The head of the 3 ← 0 band of ¹²¹Sb⁷⁹Br

For the ³Σ⁻ state of ¹²¹Sb⁷⁹Br, with electron spin ignored, let ρ = r/(2.514 Å) > 0 be the scaled bond length and z = 1 − 1/ρ. At rotational quantum number J, in cm⁻¹,

H_J = 0.05586(−d²/dρ² + J(J + 1)/ρ²) + V, V = 292900z² − 419000z³ − 284000z⁴ − 947000z⁵ + 29000000z⁶.

The constant B = 0.05586 belongs to the reduced mass 47.75 u. V was fitted to CCSD(T)/def2-TZVPP energies from 2.31 to 2.82 Å (rms error 0.9 cm⁻¹ about its unrounded minimum) and made to keep a single well outside that range; the rounded numbers define H_J.

Its eigenvalues are E(v, J), v = 0, 1, …. The R branch has lines R(J) = E(3, J + 1) − E(0, J). Find a J at which they stop rising and turn back, and prove it. All claims are about this model, not about experiment.

Bounds, including derived ones, are rounded outwards (lower ones down, upper ones up). Widths come from the rounded bounds, not all of which are printed.

An uncertified grid solution has rotational constants B₀ = 0.0557708 and B₃ = 0.0552312. With m = J + 1 the lines are then near 759.23 + 0.111002m − 0.0005396m², highest at J ≈ 101.9. The centrifugal term −4Dm³, with D = 0.05586²/292900 = 1.07×10⁻⁸, moves this to 100.6, and the grid's own lines peak at J = 100. A proof needs opposite signs for

R(100) − R(99) = E(3, 101) − E(3, 100) − E(0, 100) + E(0, 99),
R(101) − R(100) = E(3, 102) − E(3, 101) − E(0, 101) + E(0, 100).

Upper bounds alone decide neither. Sharp lower bounds up to v = 3 need a rough one on v = 4. Sturm's theorem gives V ≥ 236000(z − 0.0011)² − 2 on z < 1. This Kratzer potential has the exact levels 236000·0.9989²·(1 − g/n²) − 2, with g = 236000/0.05586 = 4224847.83 and n = v + ½ + √(g + (J + ½)²). Hence E(4, 99) ≥ 1572.6 (n = 2062.350355), E(4, 100) ≥ 1583.6 (n = 2062.398949), E(4, 101) ≥ 1594.7 (n = 2062.448027) and E(4, 102) ≥ 1606 (n = 2062.497591).

At J = 101, the 4 functions ρ^(2266.8 + k) exp(−2254ρ), k = 0, 1, 2, 3, have Ritz values θ = 701.14648, 953.79372, 1205.09717, 1455.10903, rounded up. The residuals (H − θᵢ)φᵢ of the Ritz vectors have the Gram matrix

G ≈ [0.7756277, −5.889079, 0.2782176, 0.7926031; −5.889079, 45.33729, −9.146667, 1.876087; 0.2782176, −9.146667, 114.3870, −22.73929; 0.7926031, 1.876087, −22.73929, 225.6007].

The distances to 1594.7 are d = 893.5535, 640.9063, 389.6028, 139.5910. Lehmann's lower bounds are the eigenvalues of the matrix form of Temple's formula,

θᵢδᵢⱼ − Gᵢⱼ/√(dᵢdⱼ) ≈ [701.14561, 0.00778, −0.00047, −0.00224; 0.00778, 953.72297, 0.01830, −0.00627; −0.00047, 0.01830, 1204.80357, 0.09751; −0.00224, −0.00627, 0.09751, 1453.49287],

namely E(0, 101) ≥ 701.14560, E(1, 101) ≥ 953.72296, E(2, 101) ≥ 1204.80353 and E(3, 101) ≥ 1453.49290.

The table's first two rows take their upper bounds from ρ^2266.8 to ρ^2269.8, times exp(−2254ρ), and each later row adds one power at either end. Widths of enclosures are relative to 2B = 0.11172, the spacing of lines near the band's origin. Bounds that are not printed are kept to 7 decimals. Lehmann's times leave out optimizing the Kratzer potential and the exponents.

lower bounds | width of E(0, 101) | width of E(3, 101) | R(100) − R(99) | R(101) − R(100) | time
Kratzer | 14500% | 78100% | [−104, 104] | [−104, 104] | 200 ms
Lehmann, 4 functions | 0.79% | 1450% | [−1.7, 1.7] | [−1.7, 1.7] | 30 ms
Lehmann, 6 functions | 0.0034% | 1430% | [−1.6, 1.6] | [−1.6, 1.6] | 30 ms
Lehmann, 8 functions | 9.0×10⁻⁵% | 1.9% | [−0.0012, 0.0030] | [−0.0024, 0.0019] | 30 ms
Lehmann, 10 functions | 9.0×10⁻⁵% | 0.024% | [0.000854, 0.000905] | [−0.000265, −0.000209] | 40 ms
Lehmann, 12 functions | 9.0×10⁻⁵% | 0.0012% | [0.0008788, 0.0008816] | [−0.0002377, −0.0002349] | 50 ms
Lehmann, 14 functions | 9.0×10⁻⁵% | 9.0×10⁻⁵% | [0.0008800, 0.0008804] | [−0.0002365, −0.0002361] | 60 ms

Both signs are first decided with 10 functions. The last row gives

J | E(0, J) | E(3, J + 1) | R(J)
99 | [678.8126319, 678.8126320] | [1443.6973075, 1443.6973076] | [764.8846755, 764.8846757]
100 | [689.9240469, 689.9240470] | [1454.8096027, 1454.8096028] | [764.8855557, 764.8855559]
101 | [701.1457072, 701.1457073] | [1466.0310267, 1466.0310268] | [764.8853194, 764.8853196]

So the R branch of ¹²¹Sb⁷⁹Br turns back at J = 100, about 5.66 cm⁻¹ above the band's origin. The rigid estimate 101.9 is 2 lines too late, and the corrected one, 100.6, is 1 line too late.

Gaps and ratios use the printed bounds unless stated. Intermediate decimals and uncertified values are each rounded from full precision.